Ground-state energy of a 2:1 mixture of point ions with Z = 1 and 13 in 3 dimensions

Classical point ions of the species P and Q, with charges Z = 1 and 13, fill space in the proportions 2:1. The pair energy is Z_i Z_j/r. A rigid background of charge density −1 neutralizes them, so a formula unit takes the volume 15. Bound E₀, the infimum of the energy per formula unit P₂Q over all periodic arrangements, with any cell.

Bounds are rounded outwards (lower ones down, upper ones up). Gaps and other differences come from the printed bounds.

Spread each charge over a ball of radius a. That can only lower the repulsions, and the smeared system's field energy is nonnegative. Undoing the self-energy and the change in the background's attraction leaves −3Z²/(5a) − 2πZa²/5 per particle (Onsager, Lieb and Narnhofer). With one radius for all, the best volume is ΣZ²/ΣZ = 171/15, so a = 1.396 and E₀ ≥ −110.24 (bounds use the unrounded a). It's better to let each cover just the background that it neutralizes, which gives −0.9Z²/a:
species | a | bound per particle | number
P | 0.62035 | −1.45080 | 2
Q | 1.4587 | −104.27439 | 1
The sum is E₀ ≥ −107.176.

Neutral crystals can coexist as thick slabs, and their energies add. The table gives Ewald energies per particle. It has the pure crystals and the best compounds tried (overall or for this composition), whose free parameters are tuned within a range.
formula | structure type | if unmixed | change | value, at most
P | bcc | – | – | −1.44423
Q | bcc | – | – | −103.80274
PQ | rock salt | −52.62349 | −0.16 | −52.78284
PQ | NiAs (c/a = 1.63) | −52.62349 | −0.16 | −52.78235
P₂Q | AlB₂ (c/a = 0.96) | −35.56373 | −0.015 | −35.57904
P₂Q | MoSi₂ (c/a = 2.2) | −35.56373 | 0.30 | −35.25930
P₂Q | fluorite | −35.56373 | 0.32 | −35.24561
P₆Q | CaB₆ | −16.06687 | −0.053 | −16.11946
The lowest combination with the right composition is (4/5) PQ + (1/5) P₆Q, with E ≤ −107.0197. Here PQ is Fm-3m with a = 3.826, P at (0, 0, 0), Q at (1/2, 1/2, 1/2). Here P₆Q is Pm-3m with a = 2.668, Q at (0, 0, 0), P at (0.204, 1/2, 1/2). This state is 0.1563 above the better smearing bound. Overlaps account (from unrounded values) for 0.6% (P–P), 4.1% (P–Q) and 18.8% (Q–Q), and field energy for the rest.

More generally, replace each pair energy by a smooth h_ij(r) that is no larger. If the matrix of Fourier transforms ĥ_ij(k) is positive semidefinite, the sum of h over all pairs and self-pairs is a sum of squares over k, so keeping k = 0 alone gives E₀ ≥ [Σ n_i n_j ∫(h_ij − v_ij)/15 − Σ n_i h_ii(0)]/2, where n = 2, 1 and v_ij is the true pair energy. A semidefinite program takes h_ij as a Gaussian-smoothed pair energy plus a polynomial in r² times a Gaussian, and interval arithmetic verifies it. Its dual is the relaxed optimum, a set of neighbour shells (uncertified, and counted only above 0.02 neighbours) that no crystal need have. The uniform balls aren't among these functions, which is why a low degree can do worse. The table has the nearest shell of each kind of pair. Gaps are relative to the size of the upper bound.
method | P around P | Q around P | Q around Q | lower bound | gap | seconds (per Gaussian width)
one radius | – | – | – | −110.24 | 3.0% | –
own radii | – | – | – | −107.176 | 0.15% | –
degree 3 | 17.9 at 1.21 | – | – | −107.732 | 0.67% | 0.6
degree 7 | 2.29 at 1.10 | 5.21 at 1.94 | 12 at 2.74 | −107.1133 | 0.087% | 1.0
degree 15 | 1.47 at 1.11 | 5.51 at 1.93 | 11.2 at 2.73 | −107.0779 | 0.054% | 1.6
degree 25 | 1.39 at 1.11 | 5.52 at 1.92 | 11.1 at 2.73 | −107.0743 | 0.051% | 3.9
So −107.0743 ≤ E₀ ≤ −107.0197. For comparison, PQ has 12 P around P at 2.71, 6 Q around P at 1.91 and 12 Q around Q at 2.71; P₆Q has 1 P around P at 1.09, 4 Q around P at 1.96 and 6 Q around Q at 2.67.

Do the species mix? For one species with Z = 1 at density 1, the same method proves an energy ε of at least −1.448107 per particle. By scaling, a fully separated state, whatever its crystals, has E ≥ Σ n Z^(5/3) ε ≥ −106.9776, and the pure crystals above give E ≤ −106.6912. The combination above is lower, so mixing saves between 0.0421 and 0.3831 per formula unit.